A moment bootstrap for the attractive Hubbard model on a chain with triangles and two sites per cell at n = 1

Spin-½ electrons move on an infinite one-dimensional lattice with sites A and B in each cell. Each cell's bonds, with the far end's cell offset in brackets, are of three types:
  α: A–B
  β: A–B(1), B–A(1)
  γ: B–B(1)
Coordination numbers are 3 for A, and 5 for B.

  H = −Σ_bonds t T_ij + Σ_sites U d_i,

with T_ij = Σ_σ (c†_iσ c_jσ + h.c.), n_i = n_i↑ + n_i↓ and d_i = n_i↑ n_i↓. Here t = 1 and U = −3. There is n = 1 electron per site, and e is the ground-state energy per site. Which families of operators raise the lower bound on e most?

Bounds on e are rounded outwards (lower ones down, upper ones up). Gaps and percentages come from the rounded bounds.

For any operators O_a, the matrix ⟨O_a† O_b⟩ is positive semidefinite. The expectation values (moments) of a ground state averaged over the symmetries of H obey this. So the least energy of all symmetric moments that do, and that have the given density, is a lower bound, which a sum of squares certifies. Sites are named by position, so B1 is site B of cell 1. The equations of motion
  [c↑(A1), H] = −[c↑(B0) + c↑(B1) + c↑(B2)] − 3 n↓(A1) c↑(A1),
  [c↑(B1), H] = −[c↑(A0) + c↑(B0) + c↑(A1) + c↑(A2) + c↑(B2)] − 3 n↓(B1) c↑(B1)
suggest which O to try.

Positive density matrices on single bonds, kept throughout, give e ≥ −4.81971. At that optimum the amplitudes g = ⟨c†_i↑ c_j↑⟩ around site B have Σg² = 5 × 0.4915² ≈ 1.208, above Pauli's limit ⟨n↑⟩(1 − ⟨n↑⟩) = 0.500 × 0.500 ≈ 0.250. Operators are taken from windows: those of radius 0 to 3, counted in bonds, around the site A0 hold 1, 4, 10 and 14 sites. Taking as O every c_i and c†_i in the largest window gives −3.07856. That optimum has Σg² = 3 × 0.2136² + 2 × 0.1848² ≈ 0.205. The site is empty, spin up, spin down or doubly occupied with probabilities 0.582, 0.0245, 0.0245 and 0.369, for which Cauchy–Schwarz allows 0.0245(√0.582 + √0.369)² ≈ 0.046, so no state has these moments. Adding b_iσ = (2n_i,−σ − 1)c_iσ gives −2.64012. With windows of radius 0, 1, 2 and 3 this bound is −4.81971, −2.92096, −2.66487 and −2.64012.

Upper bounds come from trial states. Uncorrelated sites, filled at random so as to minimize just the on-site terms, have energy −1.5. A Hartree–Fock state with no appreciable local spins and about equal densities on equivalent sites gives e ≤ −2.48520. Matrix-product states of bond dimension 16, 40 and 100 give e ≤ −2.54218, −2.55072 and −2.55301. A gap is the distance from a lower bound to −2.55301, relative to the energy −1.5 + 2.55301 = 1.05301 gained over the uncorrelated sites.

Each round now tries every remaining family and keeps the best. One-site operators fill the window of radius 2, and the others that of radius 1, which has 5 bonds. Here a pair i, j is a bond; a triple i, j, k is any three connected sites; l is two bonds from i; ñ_i = n_i − 1; S is the spin. Adjoints and all spin components are included. The 4-site ρ is the density matrix of the sites A0 B0 A1 B1. A ground state also has ⟨[H, O]⟩ = 0, which is tried for number-conserving O of low degree whose equation needs no new moments. Each entry is the rise of the rounded lower bound, in percent of the distance 0.08711 from −2.64012 to the upper bound, and 0 stands for anything under 0.05.
family | new moments at first | round 1 | round 2 | round 3 | round 4 | round 5 | round 6
{n_i, n_i², S_i, c†_i c_j} | 106 | 0 | 0.4 | 0 | 0 | 0 | 0
{c_i c_i, c_i c_j} | 39 | 0 | 0 | 0 | 0 | 0 | 0
ñ_i c_j | 110 | 19.3 | kept | kept | kept | kept | kept
S_i c_j | 114 | 15.6 | 12.2 | 6.9 | kept | kept | kept
c†_i c_j c_j | 115 | 9.1 | 19.8 | kept | kept | kept | kept
S_i S_j | 8 | 0 | 0 | 0 | 0 | 0 | 0
{c†_i b_j, b†_i b_j} | 96 | 0 | 0 | 0 | 0 | 0 | 0
c†_i c_j c_k | 332 | 1.4 | 6.0 | 4.3 | 6.0 | kept | kept
S_i c_l | 26 | 0.5 | 0.9 | 1.4 | 2.3 | 2.1 | 2.1
4-site ρ | 477 | 4.0 | 2.4 | 1.2 | 1.3 | 0.7 | 0.3
⟨[H, O]⟩ = 0 | 0 | 0 | 0.2 | 0.6 | 4.0 | 3.3 | kept
Once ñ_i c_j is in, the gain from c†_i c_j c_j grows from 9.1% to 19.8%. Once ñ_i c_j is in, the gain from c†_i c_j c_k grows from 1.4% to 6.0%.

In the ladder each row adds to those above it. The last columns are some uncertified means at one optimum. Sums and limits use their unrounded values.
added | moments | largest matrix | seconds for this solve alone | lower bound | gap | d_i on A | d_i on B | T_ij on α | T_ij on β | T_ij on γ | Σg² | its Cauchy–Schwarz limit
bonds only | 32 | 4 | <0.1 | −4.81971 | 215% | 0.296 | 0.296 | 1.966 | 1.966 | 1.966 | 1.208 | 0.242
c_i | 48 | 14 | <0.1 | −3.07856 | 50% | 0.582 | 0.369 | 0.854 | 0.854 | 0.739 | 0.205 | 0.046
b_i | 85 | 28 | <0.1 | −2.64012 | 8.3% | 0.513 | 0.241 | 0.741 | 0.818 | 0.641 | 0.169 | 0.195
ñ_i c_j | 195 | 38 | <0.1 | −2.62329 | 6.7% | 0.503 | 0.230 | 0.741 | 0.835 | 0.634 | 0.172 | 0.200
c†_i c_j c_j | 311 | 48 | 0.1 | −2.60603 | 5.0% | 0.500 | 0.219 | 0.741 | 0.836 | 0.643 | 0.173 | 0.203
S_i c_j | 434 | 58 | 0.2 | −2.60003 | 4.5% | 0.505 | 0.210 | 0.738 | 0.839 | 0.639 | 0.173 | 0.204
c†_i c_j c_k | 687 | 82 | 0.6 | −2.59482 | 4.0% | 0.506 | 0.207 | 0.746 | 0.834 | 0.635 | 0.172 | 0.205
⟨[H, O]⟩ = 0 | 687 | 82 | 0.7 | −2.59197 | 3.7% | 0.505 | 0.202 | 0.747 | 0.847 | 0.622 | 0.173 | 0.206
S_i c_l | 705 | 84 | 0.7 | −2.59013 | 3.5% | 0.506 | 0.200 | 0.756 | 0.841 | 0.624 | 0.173 | 0.206
all the others at once | 1358 | 84 | 3 | −2.58990 | 3.5% | 0.506 | 0.199 | 0.756 | 0.842 | 0.624 | 0.173 | 0.206
A spin with five neighbours has Σ_j S_i·S_j ≥ −1.75. In the row 'c_i', site B holds a spin with probability 0.049, which allows −0.086, yet the sum is −0.180. The later rows respect this to 0.01 at that site.

From the bound −2.59013 after round 6, leaving out c_i costs 0.19067; b_i costs 0.08013; ñ_i c_j costs 0.01520; c†_i c_j c_j costs 0.01122; S_i c_j costs 0.00969; c†_i c_j c_k costs 0.00426; ⟨[H, O]⟩ = 0 costs 0.00290; S_i c_l costs 0.00184.

The gap 0.03689 of the best bound splits among the terms of H by the difference of their uncertified means:
term | coefficient per site | mean in the bound | in the best trial state | part of the gap
d_i on A | −1.5 | 0.50621 | 0.54950 | −0.0649
d_i on B | −1.5 | 0.19915 | 0.13869 | 0.0907
T_ij on α bonds | −0.5 | 0.75555 | 0.83254 | −0.0385
T_ij on β bonds | −1 | 0.84192 | 0.79185 | 0.0501
T_ij on γ bonds | −0.5 | 0.62429 | 0.62524 | −0.0005

Result: −2.58990 ≤ e ≤ −2.55301, a gap of 3.5%. The best mean-field energy found, −2.48520, is too high by 0.06781 to 0.10470.